Building T2′ squares by hand from pair amplitudes

Example 1: cyanamide, in 6-31G

Cyanamide (CH₂N₂, SMILES NC#N, with its heavy atoms numbered from the left). Its nuclei are fixed at these points, in Å:
N1 −1.101 0.07 0
C 0.217 −0.006 0
N3 1.363 −0.008 0
H4 −1.567 −0.2 −0.853
H5 −1.567 −0.2 0.853
We keep 16 electrons in 28 localized RHF/6-31G orbitals, and freeze 6 core electrons. Filled in Hartree–Fock: 1 = sp(N1), 2 = σ(N1–C), 3 = σ(N1–H4), 4 = σ(N1–H5), 5 = σ(C–N3), 6 = π(C–N3), 7 = πz(C–N3), 8 = sp(N3). Empty: 9 = σ*(N1–C), 10 = σ*(N1–H4), 11 = σ*(N1–H5), 12 = σ*(C–N3), 13 = π*(C–N3), 14 = πz*(C–N3). Outer (empty, and beyond the valence shells): 15–18 = s, px, py, pz on N1; 19–22 = s, px, py, pz on C; 23–26 = s, px, py, pz on N3; 27 = s on H4; 28 = s on H5.

H is the Hamiltonian in these orbitals, defined by its integrals rounded to doubles, and E₀ is its lowest singlet energy, in this finite basis and not the continuum. Energies are in millihartree, measured from the Hartree–Fock energy, rounded to −147.83885 hartree. Hartree–Fock means the solution that our iterations reach, which need not be the lowest. Bounds are proved, rounding errors included, and other numbers are only computed. The bounds are rounded outwards, and the windows between them come from the printed numbers. A solve can stop short of its optimum, usually by under 0.1 millihartree, so two solves of the same program can differ slightly.

A lower bound L comes from a semidefinite program that writes H − L as a sum of squares, plus terms that vanish at this electron number and spin. The P, Q and G conditions supply the squares O†O in which O is a sum of terms a_p a_q (P), of terms a†_p a†_q (Q), or of terms a†_p a_q and a constant (G). The T2′ condition supplies (C + u)†(C + u) + (C + v)(C + v)†, whose three-body parts cancel. Here C is a sum of cubic terms a†_p a_q a_r, and u and v are sums of single annihilators. We use the doublet part of T2′, in which C has spin ½ and is a sum of terms E_pq a_r, where E_pq = a†_p↑ a_q↑ + a†_p↓ a_q↓. The dual program minimizes the energy over one- and two-electron density matrices that give the vanishing terms a zero mean and no allowed square a negative one. No real state need have these relaxed density matrices.

An upper bound comes from a trial state, for which we try two or more choices of orbitals and starting point, suggested by a rough solve with T2′, and keep the most promising. Apart from the bound, we compute the state's second-order perturbation correction, from a random sample of its terms if there are too many to sum.

A selected-CI trial state of about 1 million determinants in localized orbitals gives E₀ ≤ −323.4, and second-order perturbation theory would lower its energy by 3.0. P, Q and G give E₀ ≥ −415.7, so the window between the bounds is 92.3 wide.

We try to raise that bound with squares whose cubic coefficients come from a formula. Let i and j be filled orbitals and a and b empty ones, and suppose that the ground state has the amplitude t_ij,ab on the excitation i↑ j↓ → a↑ b↓. To first order in t it is annihilated by a_a − Σ t_ij,ab E_bj a_i, and by the adjoint of a_i + Σ t_ij,ab E_jb a_a. So we make one T2′ square for each orbital, averaged over the two spins, with an adjustable scale κ. An empty orbital's has u = a_a, v = 0 and C = −κ Σ_ijb t_ij,ab E_bj a_i. A filled orbital's has u = 0, v = a_i and C = κ Σ_jab t_ij,ab E_jb a_a.

In order of the orbitals, the diagonal of the Fock matrix is f = −509, −1036, −880, −880, −1194, −488, −488, −599, 743, 545, 545, 1155, 335, 322, 1655, 939, 964, 1143, 819, 866, 787, 791, 1761, 956, 1027, 1031, 862, 862. We put the Fermi level at −80, and weight each square by its orbital's distance w from that, times a common factor θ.

We compare three sources of amplitudes. One is first-order perturbation theory, t = −(ai|bj)/Δ with Δ = f_a + f_b − f_i − f_j. The others are ⟨a†_a↑ a†_b↓ a_j↓ a_i↑⟩ in the trial state, and in the relaxed density matrices of P, Q and G. Here are some large ones.
i,j → a,b | (ai|bj) | Δ | first order | trial state | relaxed
1,1 → 17,17: sp(N1), sp(N1) → outer py(N1), outer py(N1) | 109 | 2946 | −0.037 | −0.042 | −0.048
2,2 → 9,9: σ(N1–C), σ(N1–C) → σ*(N1–C), σ*(N1–C) | 171 | 3558 | −0.048 | −0.060 | −0.073
4,4 → 11,11: σ(N1–H5), σ(N1–H5) → σ*(N1–H5), σ*(N1–H5) | 168 | 2850 | −0.059 | −0.076 | −0.096
5,5 → 12,12: σ(C–N3), σ(C–N3) → σ*(C–N3), σ*(C–N3) | 155 | 4698 | −0.033 | −0.038 | −0.053
5,6 → 12,13: σ(C–N3), π(C–N3) → σ*(C–N3), π*(C–N3) | 116 | 3172 | −0.037 | −0.038 | −0.047
5,7 → 12,14: σ(C–N3), πz(C–N3) → σ*(C–N3), πz*(C–N3) | 120 | 3159 | −0.038 | −0.039 | −0.048
6,6 → 13,13: π(C–N3), π(C–N3) → π*(C–N3), π*(C–N3) | 148 | 1646 | −0.090 | −0.108 | −0.120
6,7 → 13,14: π(C–N3), πz(C–N3) → π*(C–N3), πz*(C–N3) | 123 | 1633 | −0.075 | −0.074 | −0.092
7,7 → 14,14: πz(C–N3), πz(C–N3) → πz*(C–N3), πz*(C–N3) | 159 | 1620 | −0.098 | −0.122 | −0.131
8,8 → 13,13: sp(N3), sp(N3) → π*(C–N3), π*(C–N3) | 50 | 1868 | −0.027 | −0.032 | −0.057
8,8 → 14,14: sp(N3), sp(N3) → πz*(C–N3), πz*(C–N3) | 61 | 1842 | −0.033 | −0.041 | −0.069

On its own, a square can raise the bound only if it has a negative mean at those relaxed density matrices. In thousandths, for one spin, its mean is α − 2βκ + γκ², where α is the orbital's particle or hole number. This is least at κ = β/γ, which we round, or set to 0 if γ < 0.05. We keep the squares whose mean is then negative. We subtract them from H with their weights θw, and bound the rest with P, Q and G. The old relaxed density matrices are still allowed there, so the gain is at most −θ Σ w × mean, which we round up.

Amplitudes from perturbation theory.
orbital | w | α | β | γ | κ | mean
1 sp(N1) | 429 | 31.35 | 17.19 | 11.52 | 1.5 | 5.70
2 σ(N1–C) | 956 | 17.41 | 15.70 | 10.09 | 1.6 | −7.00
3 σ(N1–H4) | 800 | 17.38 | 14.89 | 10.70 | 1.4 | −3.34
4 σ(N1–H5) | 800 | 17.38 | 14.89 | 10.70 | 1.4 | −3.34
5 σ(C–N3) | 1114 | 12.96 | 11.69 | 8.99 | 1.3 | −2.24
6 π(C–N3) | 408 | 46.06 | 33.00 | 28.44 | 1.2 | 7.81
7 πz(C–N3) | 408 | 47.64 | 36.02 | 30.52 | 1.2 | 5.14
8 sp(N3) | 519 | 23.58 | 14.30 | 9.10 | 1.6 | 1.12
9 σ*(N1–C) | 823 | 20.48 | 14.10 | 8.51 | 1.7 | −2.87
10 σ*(N1–H4) | 625 | 17.24 | 11.60 | 8.08 | 1.4 | 0.60
11 σ*(N1–H5) | 625 | 17.24 | 11.60 | 8.08 | 1.4 | 0.60
12 σ*(C–N3) | 1235 | 13.35 | 11.06 | 8.61 | 1.3 | −0.86
13 π*(C–N3) | 415 | 45.78 | 36.86 | 28.85 | 1.3 | −1.30
14 πz*(C–N3) | 402 | 45.17 | 35.37 | 28.30 | 1.2 | 1.03
15 outer s(N1) | 1735 | 2.17 | 1.70 | 1.34 | 1.3 | 0.01
16 outer px(N1) | 1019 | 3.56 | 2.48 | 1.81 | 1.4 | 0.16
19 outer s(C) | 899 | 4.04 | 2.23 | 1.53 | 1.5 | 0.79
20 outer px(C) | 946 | 2.51 | 1.34 | 0.77 | 1.7 | 0.18
27 outer s(H4) | 942 | 1.79 | 1.10 | 0.86 | 1.3 | 0.38
The other outer orbitals add 0.0 to −Σ w × mean.
The gain is at most 18.5 θ.
θ | largest possible gain | E₀ ≥ | gain
0.12 | 2.3 | −413.8 | 1.9
0.24 | 4.5 | −412.6 | 3.1
0.48 | 8.9 | −414.8 | 0.9
0.36 | 6.7 | −412.7 | 3.0
0.3 | 5.6 | −412.5 | 3.2
0.33 | 6.2 | −412.5 | 3.2

Amplitudes from the trial state.
orbital | w | α | β | γ | κ | mean
1 sp(N1) | 429 | 31.35 | 20.06 | 13.73 | 1.5 | 2.06
2 σ(N1–C) | 956 | 17.41 | 18.69 | 12.37 | 1.5 | −10.83
3 σ(N1–H4) | 800 | 17.38 | 17.25 | 12.68 | 1.4 | −6.07
4 σ(N1–H5) | 800 | 17.38 | 17.25 | 12.68 | 1.4 | −6.07
5 σ(C–N3) | 1114 | 12.96 | 13.18 | 9.63 | 1.4 | −5.07
6 π(C–N3) | 408 | 46.06 | 36.95 | 30.54 | 1.2 | 1.36
7 πz(C–N3) | 408 | 47.64 | 41.50 | 34.67 | 1.2 | −2.04
8 sp(N3) | 519 | 23.58 | 17.50 | 11.89 | 1.5 | −2.17
9 σ*(N1–C) | 823 | 20.48 | 18.13 | 12.05 | 1.5 | −6.80
10 σ*(N1–H4) | 625 | 17.24 | 14.15 | 10.52 | 1.3 | −1.77
11 σ*(N1–H5) | 625 | 17.24 | 14.15 | 10.52 | 1.3 | −1.77
12 σ*(C–N3) | 1235 | 13.35 | 12.65 | 9.36 | 1.4 | −3.72
13 π*(C–N3) | 415 | 45.78 | 41.94 | 32.45 | 1.3 | −8.42
14 πz*(C–N3) | 402 | 45.17 | 40.74 | 32.98 | 1.2 | −5.11
15 outer s(N1) | 1735 | 2.17 | 1.73 | 1.20 | 1.4 | −0.32
16 outer px(N1) | 1019 | 3.56 | 2.59 | 1.73 | 1.5 | −0.32
19 outer s(C) | 899 | 4.04 | 2.60 | 1.51 | 1.7 | −0.44
20 outer px(C) | 946 | 2.51 | 1.76 | 1.13 | 1.6 | −0.23
27 outer s(H4) | 942 | 1.79 | 1.13 | 0.78 | 1.4 | 0.15
The other outer orbitals add 1.1 to −Σ w × mean.
The gain is at most 48.3 θ.
θ | largest possible gain | E₀ ≥ | gain
0.15 | 7.3 | −409.4 | 6.3
0.3 | 14.5 | −407.1 | 8.6
0.6 | 29.0 | −670.3 | −254.6
0.45 | 21.8 | −447.4 | −31.7
0.38 | 18.4 | −413.4 | 2.3
0.22 | 10.7 | −407.6 | 8.1

Amplitudes from the relaxed density matrices.
orbital | w | α | β | γ | κ | mean
1 sp(N1) | 429 | 31.35 | 39.67 | 39.15 | 1.0 | −8.84
2 σ(N1–C) | 956 | 17.41 | 36.71 | 36.29 | 1.0 | −19.72
3 σ(N1–H4) | 800 | 17.38 | 30.57 | 30.30 | 1.0 | −13.46
4 σ(N1–H5) | 800 | 17.38 | 30.57 | 30.30 | 1.0 | −13.46
5 σ(C–N3) | 1114 | 12.96 | 23.06 | 22.85 | 1.0 | −10.31
6 π(C–N3) | 408 | 46.06 | 51.10 | 51.36 | 1.0 | −4.78
7 πz(C–N3) | 408 | 47.64 | 56.64 | 57.13 | 1.0 | −8.51
8 sp(N3) | 519 | 23.58 | 31.27 | 30.64 | 1.0 | −8.32
9 σ*(N1–C) | 823 | 20.48 | 33.86 | 33.52 | 1.0 | −13.72
10 σ*(N1–H4) | 625 | 17.24 | 24.74 | 24.47 | 1.0 | −7.77
11 σ*(N1–H5) | 625 | 17.24 | 24.74 | 24.47 | 1.0 | −7.77
12 σ*(C–N3) | 1235 | 13.35 | 21.32 | 21.19 | 1.0 | −8.10
13 π*(C–N3) | 415 | 45.78 | 63.49 | 63.58 | 1.0 | −17.62
14 πz*(C–N3) | 402 | 45.17 | 59.75 | 59.95 | 1.0 | −14.38
15 outer s(N1) | 1735 | 2.17 | 3.40 | 3.32 | 1.0 | −1.31
16 outer px(N1) | 1019 | 3.56 | 5.01 | 4.93 | 1.0 | −1.53
19 outer s(C) | 899 | 4.04 | 6.15 | 5.96 | 1.0 | −2.30
20 outer px(C) | 946 | 2.51 | 3.74 | 3.66 | 1.0 | −1.31
27 outer s(H4) | 942 | 1.79 | 2.29 | 2.22 | 1.0 | −0.57
The other outer orbitals add 13.7 to −Σ w × mean.
The gain is at most 130.9 θ.
θ | largest possible gain | E₀ ≥ | gain
0.15 | 19.7 | −412.4 | 3.3
0.3 | 39.3 | −448.8 | −33.1
0.22 | 28.8 | −422.3 | −6.6
0.07 | 9.2 | −410.0 | 5.7
0.11 | 14.4 | −410.1 | 5.6
0.04 | 5.3 | −411.5 | 4.2

The best of these tries gains 8.6, with amplitudes from the trial state and θ = 0.3. If the program may instead choose any squares of the same terms E_bj a_i and E_jb a_a, with any u and v, then E₀ ≥ −377.3, a window of 53.9. With all cubic terms, E₀ ≥ −329.4, a window of 6.0.

Example 2: fluoramine with its N–H4 bond stretched to 1.80 Å, in 6-31G

The definitions and methods carry over from above, with every symbol now referring to this example.

Fluoramine (FH₂N, SMILES NF), with its N–H4 bond stretched from 1.02 to 1.80 Å. Its nuclei are fixed at these points, in Å:
N 0.155 −0.069 −0.647
F −0.008 −0.017 0.744
H3 −0.449 −0.84 −0.939
H4 −0.562 1.475 −1.231
We keep 14 electrons in 20 localized RHF/6-31G orbitals, and freeze 4 core electrons. Filled in Hartree–Fock: 1 = sp(N), 2 = σ(N–F), 3 = σ(N–H3), 4 = σ(N–H4), 5 = s(F), 6 = p(F), 7 = p′(F). Empty: 8 = σ*(N–F), 9 = σ*(N–H3), 10 = σ*(N–H4). Outer (empty, and beyond the valence shells): 11–14 = s, px, py, pz on N; 15–18 = s, px, py, pz on F; 19 = s on H3; 20 = s on H4.

Energies are in millihartree, measured from the Hartree–Fock energy, rounded to −154.75787 hartree.

A selected-CI trial state of about 1 million determinants in localized orbitals gives E₀ ≤ −303.4, and second-order perturbation theory would lower its energy by 0.85. P, Q and G give E₀ ≥ −360.8, so the window between the bounds is 57.4 wide.

In order of the orbitals, the diagonal of the Fock matrix is f = −651, −972, −931, −498, −1353, −654, −652, 333, 508, 79, 1269, 960, 1030, 862, 2063, 1546, 1548, 1758, 844, 963. We put the Fermi level at −210, and weight each square by its orbital's distance w from that, times a common factor θ.

We compare three sources of amplitudes.
i,j → a,b | (ai|bj) | Δ | first order | trial state | relaxed
1,1 → 8,8: sp(N), sp(N) → σ*(N–F), σ*(N–F) | 57 | 1968 | −0.029 | −0.043 | −0.068
1,1 → 10,10: sp(N), sp(N) → σ*(N–H4), σ*(N–H4) | 39 | 1460 | −0.027 | −0.030 | −0.039
1,1 → 12,12: sp(N), sp(N) → outer px(N), outer px(N) | 78 | 3222 | −0.024 | −0.029 | −0.040
1,4 → 10,10: sp(N), σ(N–H4) → σ*(N–H4), σ*(N–H4) | −2 | 1307 | 0.002 | 0.058 | 0.054
2,2 → 8,8: σ(N–F), σ(N–F) → σ*(N–F), σ*(N–F) | 213 | 2610 | −0.082 | −0.108 | −0.119
3,3 → 9,9: σ(N–H3), σ(N–H3) → σ*(N–H3), σ*(N–H3) | 170 | 2878 | −0.059 | −0.081 | −0.102
3,4 → 9,10: σ(N–H3), σ(N–H4) → σ*(N–H3), σ*(N–H4) | 62 | 2016 | −0.031 | −0.026 | −0.033
4,4 → 10,10: σ(N–H4), σ(N–H4) → σ*(N–H4), σ*(N–H4) | 186 | 1154 | −0.161 | −0.280 | −0.282
4,7 → 10,10: σ(N–H4), p′(F) → σ*(N–H4), σ*(N–H4) | 10 | 1308 | −0.008 | −0.055 | −0.065
6,6 → 17,17: p(F), p(F) → outer py(F), outer py(F) | 117 | 4404 | −0.027 | −0.029 | −0.034
7,7 → 16,16: p′(F), p′(F) → outer px(F), outer px(F) | 115 | 4396 | −0.026 | −0.028 | −0.033

Amplitudes from perturbation theory.
orbital | w | α | β | γ | κ | mean
1 sp(N) | 441 | 39.93 | 14.17 | 9.02 | 1.6 | 17.68
2 σ(N–F) | 762 | 31.40 | 24.04 | 19.19 | 1.3 | 1.33
3 σ(N–H3) | 721 | 20.42 | 14.98 | 10.88 | 1.4 | −0.20
4 σ(N–H4) | 288 | 117.07 | 55.18 | 34.75 | 1.6 | 29.45
5 s(F) | 1143 | 9.09 | 6.31 | 4.35 | 1.5 | −0.05
6 p(F) | 444 | 14.16 | 8.95 | 7.74 | 1.2 | 3.83
7 p′(F) | 442 | 25.98 | 10.87 | 8.46 | 1.3 | 12.02
8 σ*(N–F) | 543 | 42.31 | 25.67 | 18.18 | 1.4 | 6.07
9 σ*(N–H3) | 718 | 20.88 | 12.80 | 8.76 | 1.5 | 2.19
10 σ*(N–H4) | 289 | 144.53 | 57.23 | 34.77 | 1.6 | 50.41
11 outer s(N) | 1479 | 5.09 | 3.52 | 2.97 | 1.2 | 0.92
12 outer px(N) | 1170 | 7.41 | 5.57 | 4.64 | 1.2 | 0.72
15 outer s(F) | 2273 | 5.42 | 4.23 | 3.20 | 1.3 | −0.17
16 outer px(F) | 1756 | 8.34 | 7.79 | 6.97 | 1.1 | −0.36
19 outer s(H3) | 1054 | 2.07 | 1.27 | 0.94 | 1.4 | 0.36
The other outer orbitals add 0.7 to −Σ w × mean.
The gain is at most 2.0 θ.
θ | largest possible gain | E₀ ≥ | gain
0.1 | 0.2 | −360.7 | 0.1
0.2 | 0.4 | −360.8 | 0.0
0.15 | 0.3 | −360.8 | 0.0
0.05 | 0.1 | −360.8 | 0.0
0.12 | 0.3 | −360.7 | 0.1
0.08 | 0.2 | −360.8 | 0.0

Amplitudes from the trial state.
orbital | w | α | β | γ | κ | mean
1 sp(N) | 441 | 39.93 | 21.24 | 15.98 | 1.3 | 11.71
2 σ(N–F) | 762 | 31.40 | 28.57 | 23.91 | 1.2 | −2.74
3 σ(N–H3) | 721 | 20.42 | 17.85 | 13.32 | 1.3 | −3.48
4 σ(N–H4) | 288 | 117.07 | 96.35 | 89.16 | 1.1 | 12.98
5 s(F) | 1143 | 9.09 | 8.23 | 6.16 | 1.3 | −1.90
6 p(F) | 444 | 14.16 | 9.56 | 7.96 | 1.2 | 2.68
7 p′(F) | 442 | 25.98 | 15.59 | 12.19 | 1.3 | 6.05
8 σ*(N–F) | 543 | 42.31 | 33.35 | 26.38 | 1.3 | 0.18
9 σ*(N–H3) | 718 | 20.88 | 16.98 | 12.82 | 1.3 | −1.60
10 σ*(N–H4) | 289 | 144.53 | 106.19 | 98.52 | 1.1 | 30.12
11 outer s(N) | 1479 | 5.09 | 3.77 | 2.94 | 1.3 | 0.26
12 outer px(N) | 1170 | 7.41 | 5.78 | 4.28 | 1.4 | −0.39
15 outer s(F) | 2273 | 5.42 | 4.87 | 3.65 | 1.3 | −1.07
16 outer px(F) | 1756 | 8.34 | 7.92 | 6.75 | 1.2 | −0.95
19 outer s(H3) | 1054 | 2.07 | 1.36 | 0.92 | 1.5 | 0.06
The other outer orbitals add 1.7 to −Σ w × mean.
The gain is at most 14.2 θ.
θ | largest possible gain | E₀ ≥ | gain
0.15 | 2.2 | −359.2 | 1.6
0.3 | 4.3 | −358.7 | 2.1
0.6 | 8.6 | −373.5 | −12.7
0.45 | 6.4 | −360.9 | −0.1
0.38 | 5.4 | −359.4 | 1.4
0.22 | 3.2 | −358.8 | 2.0

Amplitudes from the relaxed density matrices.
orbital | w | α | β | γ | κ | mean
1 sp(N) | 441 | 39.93 | 33.32 | 31.75 | 1.0 | 5.04
2 σ(N–F) | 762 | 31.40 | 37.59 | 36.70 | 1.0 | −7.08
3 σ(N–H3) | 721 | 20.42 | 28.11 | 27.32 | 1.0 | −8.48
4 σ(N–H4) | 288 | 117.07 | 105.28 | 101.84 | 1.0 | 8.35
5 s(F) | 1143 | 9.09 | 13.64 | 13.26 | 1.0 | −4.93
6 p(F) | 444 | 14.16 | 13.35 | 13.20 | 1.0 | 0.66
7 p′(F) | 442 | 25.98 | 21.25 | 20.21 | 1.1 | 3.68
8 σ*(N–F) | 543 | 42.31 | 47.63 | 46.41 | 1.0 | −6.54
9 σ*(N–H3) | 718 | 20.88 | 25.32 | 24.58 | 1.0 | −5.18
10 σ*(N–H4) | 289 | 144.53 | 116.95 | 114.48 | 1.0 | 25.11
11 outer s(N) | 1479 | 5.09 | 6.09 | 5.78 | 1.1 | −1.31
12 outer px(N) | 1170 | 7.41 | 8.58 | 8.03 | 1.1 | −1.75
15 outer s(F) | 2273 | 5.42 | 8.21 | 8.03 | 1.0 | −2.97
16 outer px(F) | 1756 | 8.34 | 10.71 | 10.47 | 1.0 | −2.61
19 outer s(H3) | 1054 | 2.07 | 2.51 | 2.37 | 1.1 | −0.58
The other outer orbitals add 9.2 to −Σ w × mean.
The gain is at most 49.6 θ.
θ | largest possible gain | E₀ ≥ | gain
0.1 | 5.0 | −358.0 | 2.8
0.2 | 10.0 | −360.1 | 0.7
0.15 | 7.5 | −358.4 | 2.4
0.05 | 2.5 | −358.9 | 1.9
0.12 | 6.0 | −358.0 | 2.8
0.08 | 4.0 | −358.2 | 2.6

The best of these tries gains 2.8, with amplitudes from the relaxed density matrices and θ = 0.1. If the program may instead choose any squares of the same terms E_bj a_i and E_jb a_a, with any u and v, then E₀ ≥ −343.9, a window of 40.5. With all cubic terms, E₀ ≥ −306.4, a window of 3.0.

Example 3: nitrosomethane with its N–O bond stretched to 1.65 Å, in the valence orbitals of 6-31G

The definitions and methods carry over from above, with every symbol now referring to this example.

Nitrosomethane (CH₃NO, SMILES CN=O), with its N–O bond stretched from 1.21 to 1.65 Å. Its nuclei are fixed at these points, in Å:
C 0.053 −1.205 0
N −0.581 0.086 0
O 0.406 1.409 0
H4 −0.321 −1.737 −0.876
H5 −0.321 −1.737 0.876
H6 1.146 −1.164 0
We keep 18 electrons in 15 localized RHF/6-31G valence orbitals, freeze 6 core electrons and leave out everything beyond the span of the intrinsic atomic orbitals (built on a minimal ANO-RCC basis). Filled in Hartree–Fock: 1 = σ(C–N), 2 = σ(C–H4), 3 = σ(C–H5), 4 = σ(C–H6), 5 = sp(N), 6 = σ(N–O), 7 = s(O), 8 = p(O), 9 = pz(O). Empty: 10 = σ*(C–N), 11 = σ*(C–H4), 12 = σ*(C–H5), 13 = σ*(C–H6), 14 = pz(N), 15 = σ*(N–O).

Energies are in millihartree, measured from the Hartree–Fock energy, rounded to −168.61448 hartree.

A selected-CI trial state of about 1 million determinants in natural orbitals gives E₀ ≤ −263.7, and second-order perturbation theory would lower its energy by 0.01. P, Q and G give E₀ ≥ −327.0, so the window between the bounds is 63.3 wide.

In order of the orbitals, the diagonal of the Fock matrix is f = −925, −738, −738, −720, −709, −733, −1117, −479, −456, 509, 558, 558, 585, 59, 244. We put the Fermi level at −200, and weight each square by its orbital's distance w from that, times a common factor θ.

We compare three sources of amplitudes.
i,j → a,b | (ai|bj) | Δ | first order | trial state | relaxed
1,1 → 10,10: σ(C–N), σ(C–N) → σ*(C–N), σ*(C–N) | 170 | 2868 | −0.059 | −0.083 | −0.106
2,2 → 11,11: σ(C–H4), σ(C–H4) → σ*(C–H4), σ*(C–H4) | 154 | 2592 | −0.059 | −0.088 | −0.110
4,4 → 13,13: σ(C–H6), σ(C–H6) → σ*(C–H6), σ*(C–H6) | 157 | 2610 | −0.060 | −0.090 | −0.111
5,5 → 14,14: sp(N), sp(N) → pz(N), pz(N) | 82 | 1536 | −0.053 | −0.039 | −0.047
5,5 → 15,15: sp(N), sp(N) → σ*(N–O), σ*(N–O) | 26 | 1906 | −0.014 | −0.027 | −0.044
5,9 → 15,14: sp(N), pz(O) → σ*(N–O), pz(N) | −8 | 1468 | 0.005 | 0.052 | 0.058
6,6 → 15,15: σ(N–O), σ(N–O) → σ*(N–O), σ*(N–O) | 181 | 1954 | −0.093 | −0.098 | −0.116
6,9 → 14,15: σ(N–O), pz(O) → pz(N), σ*(N–O) | 12 | 1492 | −0.008 | −0.051 | −0.056
9,1 → 14,15: pz(O), σ(C–N) → pz(N), σ*(N–O) | −21 | 1684 | 0.012 | 0.027 | 0.035
9,6 → 14,15: pz(O), σ(N–O) → pz(N), σ*(N–O) | 105 | 1492 | −0.070 | −0.134 | −0.153
9,7 → 14,15: pz(O), s(O) → pz(N), σ*(N–O) | −15 | 1876 | 0.008 | 0.024 | 0.028
9,9 → 14,14: pz(O), pz(O) → pz(N), pz(N) | 93 | 1030 | −0.090 | −0.147 | −0.145

Amplitudes from perturbation theory.
orbital | w | α | β | γ | κ | mean
1 σ(C–N) | 725 | 25.47 | 14.53 | 8.26 | 1.8 | −0.08
2 σ(C–H4) | 538 | 18.48 | 11.64 | 6.18 | 1.9 | −3.44
3 σ(C–H5) | 538 | 18.48 | 11.64 | 6.18 | 1.9 | −3.44
4 σ(C–H6) | 520 | 19.00 | 10.90 | 5.69 | 1.9 | −1.88
5 sp(N) | 509 | 42.63 | 7.19 | 3.24 | 2.2 | 26.68
6 σ(N–O) | 533 | 99.42 | 31.30 | 18.23 | 1.7 | 45.68
7 s(O) | 917 | 5.28 | 2.08 | 1.61 | 1.3 | 2.59
8 p(O) | 279 | 11.66 | 1.64 | 0.63 | 2.6 | 7.39
9 pz(O) | 256 | 209.14 | 34.85 | 14.92 | 2.3 | 127.76
10 σ*(C–N) | 709 | 23.47 | 15.56 | 8.51 | 1.8 | −4.97
11 σ*(C–H4) | 758 | 19.85 | 10.16 | 5.28 | 1.9 | 0.30
12 σ*(C–H5) | 758 | 19.85 | 10.16 | 5.28 | 1.9 | 0.30
13 σ*(C–H6) | 785 | 16.44 | 10.62 | 5.71 | 1.9 | −3.30
14 pz(N) | 259 | 238.67 | 41.71 | 21.49 | 1.9 | 157.75
15 σ*(N–O) | 444 | 131.27 | 37.58 | 21.05 | 1.8 | 64.18
The gain is at most 10.9 θ.
θ | largest possible gain | E₀ ≥ | gain
0.12 | 1.4 | −326.0 | 1.0
0.24 | 2.7 | −325.9 | 1.1
0.48 | 5.3 | −330.3 | −3.3
0.36 | 4.0 | −327.0 | 0.0
0.3 | 3.3 | −326.2 | 0.8
0.18 | 2.0 | −325.8 | 1.2

Amplitudes from the trial state.
orbital | w | α | β | γ | κ | mean
1 σ(C–N) | 725 | 25.47 | 19.46 | 13.32 | 1.5 | −2.94
2 σ(C–H4) | 538 | 18.48 | 15.96 | 11.17 | 1.4 | −4.31
3 σ(C–H5) | 538 | 18.48 | 15.96 | 11.17 | 1.4 | −4.31
4 σ(C–H6) | 520 | 19.00 | 15.71 | 11.26 | 1.4 | −2.92
5 sp(N) | 509 | 42.63 | 13.17 | 8.10 | 1.6 | 21.22
6 σ(N–O) | 533 | 99.42 | 46.42 | 35.74 | 1.3 | 39.13
7 s(O) | 917 | 5.28 | 2.49 | 1.63 | 1.5 | 1.48
8 p(O) | 279 | 11.66 | 2.00 | 0.67 | 3.0 | 5.69
9 pz(O) | 256 | 209.14 | 66.34 | 48.03 | 1.4 | 117.53
10 σ*(C–N) | 709 | 23.47 | 20.80 | 13.82 | 1.5 | −7.83
11 σ*(C–H4) | 758 | 19.85 | 15.15 | 10.92 | 1.4 | −1.17
12 σ*(C–H5) | 758 | 19.85 | 15.15 | 10.92 | 1.4 | −1.17
13 σ*(C–H6) | 785 | 16.44 | 15.12 | 10.95 | 1.4 | −4.43
14 pz(N) | 259 | 238.67 | 70.17 | 51.40 | 1.4 | 142.94
15 σ*(N–O) | 444 | 131.27 | 61.13 | 45.45 | 1.3 | 49.14
The gain is at most 19.1 θ.
θ | largest possible gain | E₀ ≥ | gain
0.15 | 2.9 | −324.9 | 2.1
0.3 | 5.8 | −324.8 | 2.2
0.6 | 11.5 | −356.5 | −29.5
0.45 | 8.6 | −329.6 | −2.6
0.38 | 7.3 | −326.4 | 0.6
0.22 | 4.3 | −324.5 | 2.5

Amplitudes from the relaxed density matrices.
orbital | w | α | β | γ | κ | mean
1 σ(C–N) | 725 | 25.47 | 34.31 | 32.18 | 1.1 | −11.07
2 σ(C–H4) | 538 | 18.48 | 29.56 | 27.80 | 1.1 | −12.91
3 σ(C–H5) | 538 | 18.48 | 29.56 | 27.80 | 1.1 | −12.91
4 σ(C–H6) | 520 | 19.00 | 28.84 | 27.69 | 1.0 | −10.99
5 sp(N) | 509 | 42.63 | 24.03 | 20.32 | 1.2 | 14.22
6 σ(N–O) | 533 | 99.42 | 57.06 | 51.21 | 1.1 | 35.85
7 s(O) | 917 | 5.28 | 3.56 | 2.97 | 1.2 | 1.01
8 p(O) | 279 | 11.66 | 5.66 | 4.55 | 1.2 | 4.63
9 pz(O) | 256 | 209.14 | 75.91 | 61.83 | 1.2 | 115.99
10 σ*(C–N) | 709 | 23.47 | 37.57 | 35.59 | 1.1 | −16.12
11 σ*(C–H4) | 758 | 19.85 | 28.03 | 26.69 | 1.1 | −9.52
12 σ*(C–H5) | 758 | 19.85 | 28.03 | 26.69 | 1.1 | −9.52
13 σ*(C–H6) | 785 | 16.44 | 27.93 | 26.99 | 1.0 | −12.43
14 pz(N) | 259 | 238.67 | 87.25 | 74.01 | 1.2 | 135.84
15 σ*(N–O) | 444 | 131.27 | 79.68 | 72.28 | 1.1 | 43.43
The gain is at most 63.3 θ.
θ | largest possible gain | E₀ ≥ | gain
0.15 | 9.5 | −323.8 | 3.2
0.3 | 19.0 | −336.0 | −9.0
0.22 | 14.0 | −327.3 | −0.3
0.07 | 4.5 | −323.8 | 3.2
0.11 | 7.0 | −323.3 | 3.7
0.13 | 8.3 | −323.4 | 3.6

The best of these tries gains 3.7, with amplitudes from the relaxed density matrices and θ = 0.11. If the program may instead choose any squares of the same terms E_bj a_i and E_jb a_a, with any u and v, then E₀ ≥ −306.5, a window of 42.8. With all cubic terms, E₀ ≥ −268.4, a window of 4.7.